Is there a complete gap above band 2 of a hexagonal lattice with space group P6₃/mmc?

An atom in the infinite continuum has H = −∇² + V with

V = 2 [sin x − sin y − sin(x − y)] sin z.

The coordinates are the phases bᵢ·r of the cell's reciprocal basis, so ∇² = ∂x² + ∂x∂y + ∂y² + 1.5∂z², with energies in units of ħ²b₁²/2m. Reciprocal vectors G = (h, j, l) have integer entries, and |G|² = h² + hj + j² + 1.5l². Bound Δ = min E₃(k) − max E₂(k), over the whole Brillouin zone of the primitive cell.

Bounds are rounded outwards (lower ones down, upper ones up), and squared distances are rounded up. Percentages and bounds on Δ come from the printed numbers, unless marked “before rounding” or “by slope”.

Term by term V ≥ −(2×3) = −6, and subdividing the cell proves V ≥ v = −5.2. Treated as separate oscillators (uncertified), the wells give Δ ≈ 2.3.

well at (in units of π) | per primitive cell | V | curvatures κ | quanta √(2κ) | lowest level
(4/3, 2/3, 1/2) | 2 | −5.20 | 2.60, 2.60, 7.79 | 2.28, 2.28, 3.95 | −0.95

Symmetry and time reversal leave 1/24 of the zone, a polyhedron with corners Γ = (0, 0, 0), M = (1/2, 0, 0), K = (1/3, 1/3, 0), A = (0, 0, 1/2), L = (1/2, 0, 1/2) and H = (1/3, 1/3, 1/2), where |k|² ≤ 17/24. Plane waves up to a cutoff give upper bounds. On the rest H(k) ≥ d(G) = (|G| − |k|max)² − 5.2. If every d exceeds 0.3, subtracting Σ V|G⟩⟨G|V/(d − 0.3) over them (Schur) gives a lower matrix, whose levels below 0.3 are lower bounds at every k. Where a coarse search puts the edges, the two matrices give:

G² up to | waves | least d | E₂ at Γ | E₃ at K
3 | 27 | (√4 − 0.842)² − 5.2 ≈ −3.9 | ≤ −0.86, no lower bound | ≤ 0.23, no lower bound
6 | 59 | (√7 − 0.842)² − 5.2 ≈ −1.9 | ≤ −1.17, no lower bound | ≤ −0.04, no lower bound
10.5 | 149 | (√12 − 0.842)² − 5.2 ≈ 1.7 | [−1.453, −1.381] | [−0.171, −0.104]
16.5 | 271 | (√17.5 − 0.842)² − 5.2 ≈ 6.0 | [−1.3950, −1.3929] | [−0.1184, −0.1165]

With 271 waves, the symmetry points and corners show that Δ ≤ −0.11 + 1.4 = 1.29:

k | levels for V = 0 | lower bands, roughly | E₂ | E₃
Γ | 0, 1 (×6) | −1.5 | [−1.40, −1.39] | [0.11, 0.12]
M | 1/4 (×2), 3/4 (×2) | −1.5 | [−1.44, −1.42] | [−0.06, −0.05]
K | 1/3 (×3) | −1.4 | [−1.45, −1.44] | [−0.12, −0.11]
A | 3/8 (×2), 11/8 (×12) | −1.4 | [−1.45, −1.43] | [0.20, 0.21]
L | 5/8 (×4) | −1.4 | [−1.45, −1.43] | [0.10, 0.12]
H | 17/24 (×6) | −1.4 | [−1.45, −1.43] | [0.11, 0.13]

In between, use that H(k) − |k|² is affine in k. Cut the domain into eight cells and freeze the two lowest states of each centre. Their top Ritz value is at least E₂ and convex in k, so the corners prove E₂ ≤ −1.26:

corners (worst 6 cells) | top Ritz value there
(1/6, 1/6, 1/4), M, K, H | −1.37, −1.33, −1.37, −1.26
(1/6, 1/6, 1/4), M, L, H | −1.37, −1.26, −1.36, −1.33
Γ, A, (1/4, 0, 1/4), (1/6, 1/6, 1/4) | −1.26, −1.31, −1.39, −1.38
Γ, M, K, (1/6, 1/6, 1/4) | −1.26, −1.37, −1.36, −1.35
Γ, M, (1/4, 0, 1/4), (1/6, 1/6, 1/4) | −1.29, −1.33, −1.38, −1.37
(1/4, 0, 1/4), M, L, (1/6, 1/6, 1/4) | −1.39, −1.31, −1.31, −1.38

For E₃, cut the domain afresh, and in each cell add to the lower matrix a large multiple of the projector on the centre's two lowest states. That has rank two, so the least eigenvalue μ is still at most E₃. For any point c, μ − |k − c|² is concave in k, so its least value at the corners bounds the whole cell. With rounded entries this gives E₃ ≥ −0.16:

corners (worst 6 cells) | μ there | c | squared distance to c | least difference
(1/6, 1/6, 1/4), M, K, H | 0.00, −0.07, −0.13, 0.09 | (0.36, 0.29, 0.1) | 0.12, 0.08, 0.02, 0.25 | −0.16
(1/6, 1/6, 0), M, K, (1/6, 1/6, 1/4) | −0.04, −0.08, −0.14, 0.01 | (0.34, 0.29, 0.01) | 0.07, 0.07, 0.01, 0.16 | −0.15
Γ, A, L, (1/6, 1/6, 1/4) | 0.07, 0.16, −0.01, 0.01 | (0.28, 0, 0.28) | 0.20, 0.16, 0.13, 0.03 | −0.14
Γ, M, (1/4, 0, 1/4), (1/6, 1/6, 1/4) | 0.04, −0.12, 0.05, 0.01 | (0.41, 0, 0) | 0.17, 0.01, 0.12, 0.15 | −0.14
(1/6, 1/6, 1/4), M, L, H | 0.00, −0.07, 0.09, 0.08 | (0.44, 0.11, 0.17) | 0.08, 0.06, 0.18, 0.21 | −0.13
Γ, M, (1/6, 1/6, 0), (1/6, 1/6, 1/4) | 0.03, −0.12, −0.03, 0.02 | (0.4, 0, 0) | 0.16, 0.01, 0.05, 0.14 | −0.13

Conversely, E₂ ≥ −1.3950 at Γ and E₃ ≤ −0.1165 at K, so Δ ≤ 1.2785. The slack is the distance to that, as a share of its size. Now bisect the worst cell repeatedly, each half keeping its parent's bound if that is better. Here the corner values and distances aren't rounded. For comparison, the last column uses only that √(E + 5.2) has slope at most 1 in k, with at least as many cells.

cells | max E₂ ≤ | min E₃ ≥ | Δ ≥ | slack | time | Δ ≥, by slope
3 + 3 | −1.10 | −0.21 | 0.89 | 30% | 0.2 s | −2.98
8 + 8 | −1.26 | −0.15 | 1.11 | 13% | 0.5 s | −1.98
40 + 40 | −1.365 | −0.123 | 1.242 | 2.9% | 3.1 s | −0.55
200 + 40 | −1.3916 | −0.1221 | 1.2695 | 0.70% | 5.8 s | 0.34

So 1.2695 ≤ Δ ≤ 1.2785, and the gap is complete. Before rounding, the cutoff's uncertainty in the two levels behind the upper bound makes up 43% of this interval. The cells that could still hold the edges are too spread out to locate them. The oscillator estimate is about 1.8 times the gap.

The same proof at other depths gives:

V scaled by | max E₂ | min E₃ | Δ
0.25 | [0.65, 0.66] | [0.31, 0.32] | [−0.35, −0.33]
0.5 | [0.05, 0.07] | [0.25, 0.26] | [0.18, 0.21]
0.75 | [−0.64, −0.63] | [0.11, 0.13] | [0.74, 0.77]
1 | [−1.3950, −1.3916] | [−0.1221, −0.1165] | [1.2695, 1.2785]

The gap opens between 0.25 and 0.5 times this depth.